Ising model on the bcc lattice, with J₁, J₂, J₃ and Y

The infinite bcc lattice consists of the integer points (x, y, z) with all three coordinates even or all odd, with metric R² = x² + y² + z². Each site has a spin σ = ±1, and H = Σ J σᵢσⱼ + Σ Y σᵢσⱼσₖσₗ, counting each pair once, with couplings labelled by symmetry class. Y acts on every image of the tetrahedron (0,0,0), (2,0,0), (0,2,0), (1,1,1) (24 per site).

class | R² | example | pairs per site
1 | 3 | (0,0,0) to (1,1,1) | 4
2 | 4 | (0,0,0) to (2,0,0) | 3
3 | 8 | (0,0,0) to (2,2,0) | 6

Bound the ground-state energy per site, E₀, for (J₁, J₂, J₃, Y) = (20, −6, 8, −1), (5, 2, −2, −1), (−3, 1, 1, 1), (8, −7, 1, −1) and (8, 6, 1, −1).

With spatial averages C = ⟨σᵢσⱼ⟩ and U = ⟨σᵢσⱼσₖσₗ⟩, the energy per site is E = 4J₁C₁ + 3J₂C₂ + 6J₃C₃ + 24YU. An inequality that holds in every state of a small cluster can be averaged over all the cluster's symmetry images. That makes it a linear constraint on these moments in any configuration, periodic or not. Below, a, b, c, … are the values on a cluster's sites, in order, and brackets give the classes of their pairs. Each step adds a constraint that the last optimum violates, and minimizes E again. The steps were picked from a wider search, with the final certificate known.

For (20, −6, 8, −1), E = 80C₁ − 18C₂ + 48C₃ − 24U. Term by term, E ≥ −170 at the moments (C₁, C₂, C₃, U) = (−1, 1, −1, 1).
On the triangle a (0,0,0), b (2,2,0), c (1,1,1) [ac, bc in class 1; ab in 3], ⟨(a+b+c)²⟩ = 3 + 4C₁ + 2C₃ ≥ 1, as the sum is odd, so L₁ = 1 + 2C₁ + C₃ ≥ 0. It was −2 at the last optimum; now linear programming gives E ≥ −90 at (0, 1, −1, 1).
On the right triangle a (0,0,0), b (2,0,0), c (0,2,0) [ab, ac in 2; bc in 3], (b+c−a)² ≥ 1 gives L₂ = 1 − 2C₂ + C₃ ≥ 0. It was −2; now E ≥ −74 at (−1, 1, 1, 1).
On the tetrahedron a (0,0,0), b (2,0,0), c (0,2,0), d (1,1,1) [ad, bd, cd in 1; ab, ac in 2; bc in 3; abcd in U], ⟨(1−a)(1+b)(1+c)(1+d) + (1+a)(1−b)(1−c)(1−d)⟩ = 2 + 2C₁ − 4C₂ + 2C₃ − 2U, so L₃ = 1 + C₁ − 2C₂ + C₃ − U ≥ 0. It was −2; now E ≥ −63 at (0, −1/2, −1, 1).
On (2,0,0), (0,2,0), (0,0,2) [all pairs in class 3], (a+b+c)² ≥ 1 gives L₄ = 1 + 3C₃ ≥ 0. It was −2; now E ≥ −182/3 at (−1/3, −1/3, −1/3, 1).
On a (1,1,−1), b (0,0,0), c (2,0,0), d (0,2,0), e (1,1,1) [ab, ac, ad, be, ce, de in 1; ae, bc, bd in 2; cd in 3], ⟨(a+b+c+d+e)²⟩ = 5 + 12C₁ + 6C₂ + 2C₃ ≥ 1, so L₅ = 2 + 6C₁ + 3C₂ + C₃ ≥ 0. It was −4/3; now E ≥ −2162/45 at (−7/45, −11/45, −1/3, 1).
On the centred tetrahedron a (0,0,0), b (2,2,0), c (1,1,1), d (2,0,2), e (0,2,2) [ac, bc, cd, ce in 1; ab, ad, ae, bd, be, de in 3], ⟨(a+b+c+d+e)²⟩ = 5 + 8C₁ + 12C₃ ≥ 1, so L₆ = 1 + 2C₁ + 3C₃ ≥ 0. It was −14/45; now E ≥ −46 at (−1/5, −1/5, −1/5, 1).
On a (1,1,−1), b (0,0,0), c (2,0,0), d (0,2,0), e (1,1,1), add these lines, whose means follow the arrows:
  ab + ac + ad + be + ce + de → 6C₁
  2ae → 2C₂
  −(abcd + bcde) → −2U
Over 2⁵ states the least sum is −2, so L₇ = 1 + 3C₁ + C₂ − U ≥ 0. It was −4/5; now E ≥ −42 at (−1/2, 1/3, 0, −1/6).
The certificate is E + 42 = 19L₃ + 5L₅ + 8L₆ + 5L₇, in which no term is negative. From above, a search of periodic cells suggests σ = −1 only where 3x − z ≡ 0, 2 mod 8 (4-site cell). Per cell 12 of 16, 4 of 12 and 12 of 24 pairs are antiparallel, which matches the optimum, so E₀ = −42.
Relative to the ordering energy (a uniformly random configuration’s energy minus this one’s), 42, the gap went 305%, 114%, 76%, 50%, 44%, 14%, 9.5%, 0, and dropping one constraint reopens it to 26% (L₃), 13% (L₆) or 9.5% (L₇). Dropping just L₅ costs nothing. As C₂ = 1/3 − (2/3)L₃ − (1/3)L₅ + (1/3)L₆ + (2/3)L₇, any configuration within ε of E₀ has 1/3 − (1/15)ε ≤ C₂ ≤ 1/3 + (2/15)ε.

For (5, 2, −2, −1), E = 20C₁ + 6C₂ − 12C₃ − 24U. With L₁ to L₇, E ≥ −254/7 at (−1/7, 3/7, 1, 1).
On the tetrahedron a (0,0,0), b (2,0,0), c (0,2,0), d (1,1,1), add:
  ad → C₁
  −bc → −C₃
  −abcd → −U
Over 2⁴ states the least sum is −1, so L₈ = 1 + C₁ − C₃ − U ≥ 0. It was −8/7; now E ≥ −82/3 at (1/3, −1, 1/3, 1).
On the sites of L₂, (a+b+c)² ≥ 1 gives L₉ = 1 + 2C₂ + C₃ ≥ 0. It was −2/3; now E ≥ −26 at (1/5, −3/5, 1/5, 1).
On the sites of L₃, ⟨(1−a)(1−b)(1−c)(1+d) + (1+a)(1+b)(1+c)(1−d)⟩ = 2 − 6C₁ + 4C₂ + 2C₃ − 2U, so L₁₀ = 1 − 3C₁ + 2C₂ + C₃ − U ≥ 0. It was −8/5; now E ≥ −24 at (0, 0, 0, 1).
On the octahedron a (1,1,−1), b (0,0,0), c (2,0,0), d (0,2,0), e (2,2,0), f (1,1,1), add:
  ab + ac + ad + ae + bf + cf + df + ef → 8C₁
  8af → 8C₂
  −3(abcd + abce + abde + acde + bcdf + bcef + bdef + cdef) → −24U
Over 2⁶ states the least sum is −8, so L₁₁ = 1 + C₁ + C₂ − 3U ≥ 0. It was −2; now E ≥ −18 at (0, −1, 1, 0).
The certificate is E + 18 = (3/2)L₇ + 12L₈ + (7/2)L₁₁ + (1 + C₂). Take σ = −1 only where x + y + z ≡ 0, 1 mod 4 (4-site cell, B32 order). Per cell 8 of 16, 12 of 12 and 0 of 24 pairs are antiparallel, which matches the optimum, so E₀ = −18.
Relative to the ordering energy, 18, the gap went 102%, 52%, 44%, 33%, 0, and dropping one constraint reopens it to 44% (L₈) or 33% (L₁₁). Dropping just L₇ costs nothing. For general couplings the multipliers are (3J₁ + 3J₃ + 6Y)/2 on L₇, −6J₃ on L₈, (3J₃ − J₁ − 18Y)/2 on L₁₁ and 3J₂ + 6Y − J₁ − 3J₃ on (1 + C₂). Varying J₂ alone, the proof holds for J₂ ≥ 5/3.

For (−3, 1, 1, 1), E = −12C₁ + 3C₂ + 6C₃ + 24U. With L₁ to L₁₁, E ≥ −69/2 at (1, 1/2, 0, −1).
On the sites of L₁, (a+b−c)² ≥ 1 gives L₁₂ = 1 − 2C₁ + C₃ ≥ 0. It was −1; now E ≥ −31 at (1/3, −1/3, −1/3, −1).
On the sites of L₆, ⟨(a+b−c+d+e)²⟩ = 5 − 8C₁ + 12C₃ ≥ 1, so L₁₃ = 1 − 2C₁ + 3C₃ ≥ 0. It was −2/3; now E ≥ −123/4 at (1/2, −1/4, 0, −1).
On (0,0,0), (2,0,0), (1,1,1) [ac, bc in 1; ab in 2], (a+b−c)² ≥ 1 gives L₁₄ = 1 − 2C₁ + C₂ ≥ 0. It was −1/4; now E ≥ −30 at (1/2, 0, 0, −1).
On the sites of L₇, add:
  −(ab + ac + ad + be + ce + de) → −6C₁
  2ae → 2C₂
  abcd + bcde → 2U
Over 2⁵ states the least sum is −2, so L₁₅ = 1 − 3C₁ + C₂ + U ≥ 0. It was −3/2; now E ≥ −26 at (0, 0, −1/3, −1).
On the sites of L₁₁, add:
  −(ab + ac + ad + ae + bf + cf + df + ef) → −8C₁
  8af → 8C₂
  3(abcd + abce + abde + acde + bcdf + bcef + bdef + cdef) → 24U
Over 2⁶ states the least sum is −8, so L₁₆ = 1 − C₁ + C₂ + 3U ≥ 0. It was −2; now E ≥ −135/11 at (4/11, 5/11, −1/11, −4/11).
On a (1,1,−1), b (0,0,0), c (2,0,0), d (0,2,0), e (2,2,0), f (1,−1,1), g (1,1,1), k (0,0,2), l (2,0,2), add:
  −(dg + eg + gk + gl) − 2(ab + ac + bf + cf) → −12C₁
  4bc − 2(bd + bk + ce + cl + de + kl) → −8C₂
  2(be + bl + cd + ck + dk + el) → 12C₃
  4(abfg + acfg) + 2(abde + acde + bdgk + bfkl + cegl + cfkl) + bcdg + bceg + bcgk + bcgl + bdeg + bgkl + cdeg + cgkl → 28U
Over 2⁹ states the least sum is −12, so L₁₇ = 3 − 3C₁ − 2C₂ + 3C₃ + 7U ≥ 0. It was −20/11; now E ≥ −10 at (1/4, 0, −1/6, −1/4).
The certificate is E + 10 = (3/4)L₁₃ + (5/8)L₁₅ + (39/8)L₁₆ + (5/4)L₁₇. Take σ = −1 only at (0,0,0), (0,2,0), (2,2,0), (0,0,2), with periods (1,1,1), (−1,3,−1), (4,0,−4) (8-site cell). Per cell 12 of 32, 12 of 24 and 28 of 48 pairs are antiparallel, which matches the optimum, so E₀ = −10.
Relative to the ordering energy, 10, the gap went 245%, 210%, 208%, 200%, 160%, 23%, 0, and dropping one constraint reopens it to 3.3% (L₁₃), 2.6% (L₁₅), 88% (L₁₆) or 23% (L₁₇). The simpler choice of σ = −1 only where x ≡ 0 mod 2 (2-site cell, B2 order) has moments (−1, 1, 1, −1), so the certificate's nonzero terms are L₁₃ = 6 and L₁₅ = 4, and it lies (3/4)·6 + (5/8)·4 = 7 above the lower bound.

For (8, −7, 1, −1), E = 32C₁ − 21C₂ + 6C₃ − 24U. With L₁ to L₁₇, E ≥ −71/3 at (−1/3, 1/3, 1/3, 1/3).
On a (1,1,−1), b (0,0,0), c (2,0,0), d (0,2,0), e (2,2,0), f (1,−1,1), g (−1,1,1), k (1,1,1), l (0,0,2), m (2,0,2), o (0,2,2), p (2,2,2), add:
  5(ek + km + ko) + 3(ac + ad + cf + ck + dg + dk + fl + gl + kl) + 2(ab + bf + bg + bk) → 50C₁
  −2(bc + bd + bl + ep + mp + op) − 3(ce + cm + de + do + lm + lo) − 6(ak + fk + gk) → −48C₂
  2(cp + dp + lp) + em + eo + mo − (cd + cl + dl) → 6C₃
  6(ap + fp + gp) − 2(al + am + ao + cg + df + ef + eg + fo + gm) → 0, in a further class 4, with R² = 11
  2(co + dm + el) − 6bp → 0, in a further class 5, with R² = 12
  −(abce + abde + bcfm + bdgo + bflm + bglo + cdek + cekm + cklm + deko + dklo + klmo) − 2(bcdk + bckl + bdkl + cekp + ckmp + dekp + dkop + klmp + klop) − 4(abfk + abgk + acfk + adgk + bfgk + fgkl) → −54U
Over 2¹² states the least sum is −46, so L₁₈ = 23 + 25C₁ − 24C₂ + 3C₃ − 27U ≥ 0. It was −4/3; now E ≥ −47/2 at (−1/2, 1/2, 1/2, 0).
The certificate is E + 47/2 = (177/16)L₃ + (33/8)L₇ + (87/16)L₈ + (1/8)L₁₈. Take σ = −1 only at (0,0,0), (2,0,0), (0,2,0), with periods (2,2,2), (2,−2,2), (−2,2,2) (8-site cell). Per cell 24 of 32, 6 of 24 and 12 of 48 pairs are antiparallel, which matches the optimum, so E₀ = −47/2.
Relative to the ordering energy, 47/2, the gap went 0.71%, 0, and dropping one constraint reopens it to 9.7% (L₃), 6.4% (L₇), 5.6% (L₈) or 0.71% (L₁₈). The simpler choice of σ = −1 only where x ≡ 0 mod 2 (2-site cell, B2 order) has moments (−1, 1, 1, −1), so the certificate's nonzero term is L₁₈ = 4, and it lies (1/8)·4 = 1/2 above the lower bound.

For (8, 6, 1, −1), E = 32C₁ + 18C₂ + 6C₃ − 24U. With L₁ to L₁₈, E ≥ −16 at (−1/5, −1/5, −1/5, 1/5).
On a (1,1,−1), b (0,0,0), c (2,0,0), d (0,2,0), e (2,2,0), f (1,−1,1), g (−1,1,1), k (1,1,1), l (3,1,1), m (1,3,1), o (0,0,2), p (2,0,2), r (0,2,2), s (2,2,2), t (1,1,3), add:
  4(bk + ck + dk + ek + ko + kp + kr + ks) + ab + ac + ad + ae + bf + bg + cf + cl + dg + dm + el + em + fo + fp + go + gr + lp + ls + mr + ms + ot + pt + rt + st → 56C₁
  8(ak + fk + gk + kl + km + kt) + 4(bc + bd + bo + ce + cp + de + dr + es + op + or + ps + rs) → 96C₂
  4(af + ag + al + am + fg + fl + ft + gm + gt + lm + lt + mt) + 2(be + bp + br + cd + co + cs + do + ds + ep + er + os + pr) → 72C₃
  −2(bcdk + bcek + bcko + bckp + bdek + bdko + bdkr + bkop + bkor + cdek + cekp + ceks + ckop + ckps + dekr + deks + dkor + dkrs + ekps + ekrs + kopr + kops + kors + kprs) − 3(abcd + abce + abde + acde + bcfo + bcfp + bdgo + bdgr + bfop + bgor + celp + cels + cfop + clps + demr + dems + dgor + dmrs + elps + emrs + oprt + opst + orst + prst) → −120U
Over 2¹⁵ states the least sum is −56, so L₁₉ = 7 + 7C₁ + 12C₂ + 9C₃ − 15U ≥ 0. It was −8/5; now E ≥ −15 at (−1/4, 0, −1/6, 1/4).
The certificate is E + 15 = (1/8)L₆ + (135/16)L₇ + (33/16)L₁₁ + (5/8)L₁₉. Take σ = −1 only at (0,0,0), (2,0,0), (0,0,2), (0,0,4), with periods (3,−1,1), (1,1,3), (2,2,−2) (8-site cell). Per cell 20 of 32, 12 of 24 and 28 of 48 pairs are antiparallel, which matches the optimum, so E₀ = −15.
Relative to the ordering energy, 15, the gap went 6.7%, 0, and dropping one constraint reopens it to 0.23% (L₆), 9.5% (L₇), 11% (L₁₁) or 6.7% (L₁₉). The simpler choice of σ = −1 only where x + y + z ≡ 0, 1 mod 4 (4-site cell, B32 order) has moments (0, −1, 1, 0), so the certificate's nonzero terms are L₆ = 4 and L₁₉ = 4, and it lies (1/8)·4 + (5/8)·4 = 3 above the lower bound.

The searches whose results were kept took 4 s.